Bounds on the spin states of two spin-1/2 ions joined by a ligand at 120°

The cluster has four orbitals and six electrons, with model parameters in eV:
- ions A and B: orbital d₁ at ε = 0; U = 3
- ligand L: orbitals x and y at ε = −8; U = 4, J = 0.8
Each atom has Σ εᵢnᵢ + U Σ nᵢ↑nᵢ↓, plus Kanamori's (U − 5J/2)nᵢnⱼ − 2J Sᵢ·Sⱼ + J(c†ᵢ↑c†ᵢ↓cⱼ↓cⱼ↑ + h.c.) for each pair of its orbitals. The hopping −t Σσ (c†ᵢσ cⱼσ + h.c.) has t = 1.04 for A(d₁)–L(x); t = −1.04 for B(d₁)–L(x); t = 0.6 for A(d₁)–L(y) and B(d₁)–L(y).

E(S) is this finite model's lowest energy with total spin S, measured from −16 eV, the rounded minimum without hopping. Which spin is lowest, and how much of the Hilbert space does a proof need?

Bounds are rounded outwards (lower ones down, upper ones up, after a tiny safety margin that can shift even round values). Differences and percentages come from the printed numbers.

Write n(s) for an atom with n electrons and spin s. The atomic multiplets used below are
- A and B: 0(0) at 0; 1(1/2) at 0; 2(0) at 3
- L: 2(1) at −14.4; 2(0) at −12.8 and −11.2; 3(1/2) at −16; 4(0) at −16

Sort the states of spin S into classes by the multiplet on each atom, merging classes that differ by a symmetry of the bond pattern. If a state's parts have lengths xₖ, then ⟨H⟩ ≥ Σ fₖxₖ² − 2Σ τₖₗxₖxₗ, where fₖ is class k's atomic energy and τₖₗ, for l < k, is the norm of the hopping between two classes. So this comparison matrix's lowest eigenvalue bounds E(S) from below. The matrix has five classes for S = 0 and three classes for S = 1.

class | A L B | f | τ to earlier rows, S = 0 | τ to earlier rows, S = 1 | x² at the bound, S = 0 | true weight
1 | 1(1/2) 4(0) 1(1/2) | 0 | – | – | 0.688 | 0.768
2 | 2(0) 3(1/2) 1(1/2) | 3 | 1.70 to 1 | 1.70 to 1 | 0.255 | 0.209
3 | 2(0) 4(0) 0(0) | 3 | 1.70 to 2 | no such state | 0.045 | 0.015
4 | 2(0) 2(1) 2(0) | 7.6 | no such state | 1.70 to 2 | – | –
5 | 2(0) 2(0) 2(0) | 9.2 | 1.70 to 2 | no such state | 0.007 | 0.006
6 | 2(0) 2(0) 2(0) | 10.8 | 1.70 to 2 | no such state | 0.005 | 0.002

With their entries unrounded, the matrices' lowest eigenvalues are at least −1.033 and −0.828. Next, keep all states below a cut in f. Alone they give an upper bound. Keeping their coupling to the rest, whose own block is replaced by floors from its comparison matrix, gives a lower bound. For S = 0 the cuts keep 1, 7 and 9 of 10 states. The last row is a verified diagonalization, and the others took 0.04 s in all.

method | E(0) | E(1)
classes by charge alone | ≥ −1.007 | ≥ −0.828
classes by multiplet | ≥ −1.033 | ≥ −0.828
cut at 1 eV | [−1.033, 0.001] | [−0.828, 0.001]
cut at 6 eV | [−0.878, −0.804] | [−0.813, −0.765]
cut at 10 eV | [−0.878, −0.859] | [−0.813, −0.812]
all states | [−0.8778, −0.8777] | [−0.8123, −0.8122]

For S = 0 the multiplet bound misses the last row's upper end by 0.1553 eV, or 18% of |E(0)|, which measures the gain from hopping. Making the true state's couplings between classes all negative changes nothing, so the slack comes from its parts not attaining the norms and floors. Finer classes needn't help: for S = 0, splitting the charge classes by multiplet lowers the bound. The ground state is a singlet, and the triplet is 65.4 to 65.6 meV higher. Given its upper bound, the rows down to classes by charge alone already exclude the other spin shown.

With every hopping scaled, the bound by multiplet and a numerical eigenvector give these brackets.

factor | E(0) | E(1) | width/|E(0)|
0.25 | [−0.0608, −0.0596] | [−0.05936, −0.05924] | 2.0%
0.5 | [−0.250, −0.234] | [−0.2298, −0.2281] | 6.8%
1.5 | [−2.225, −1.816] | [−1.646, −1.601] | 23%
2 | [−3.624, −2.942] | [−2.589, −2.505] | 23%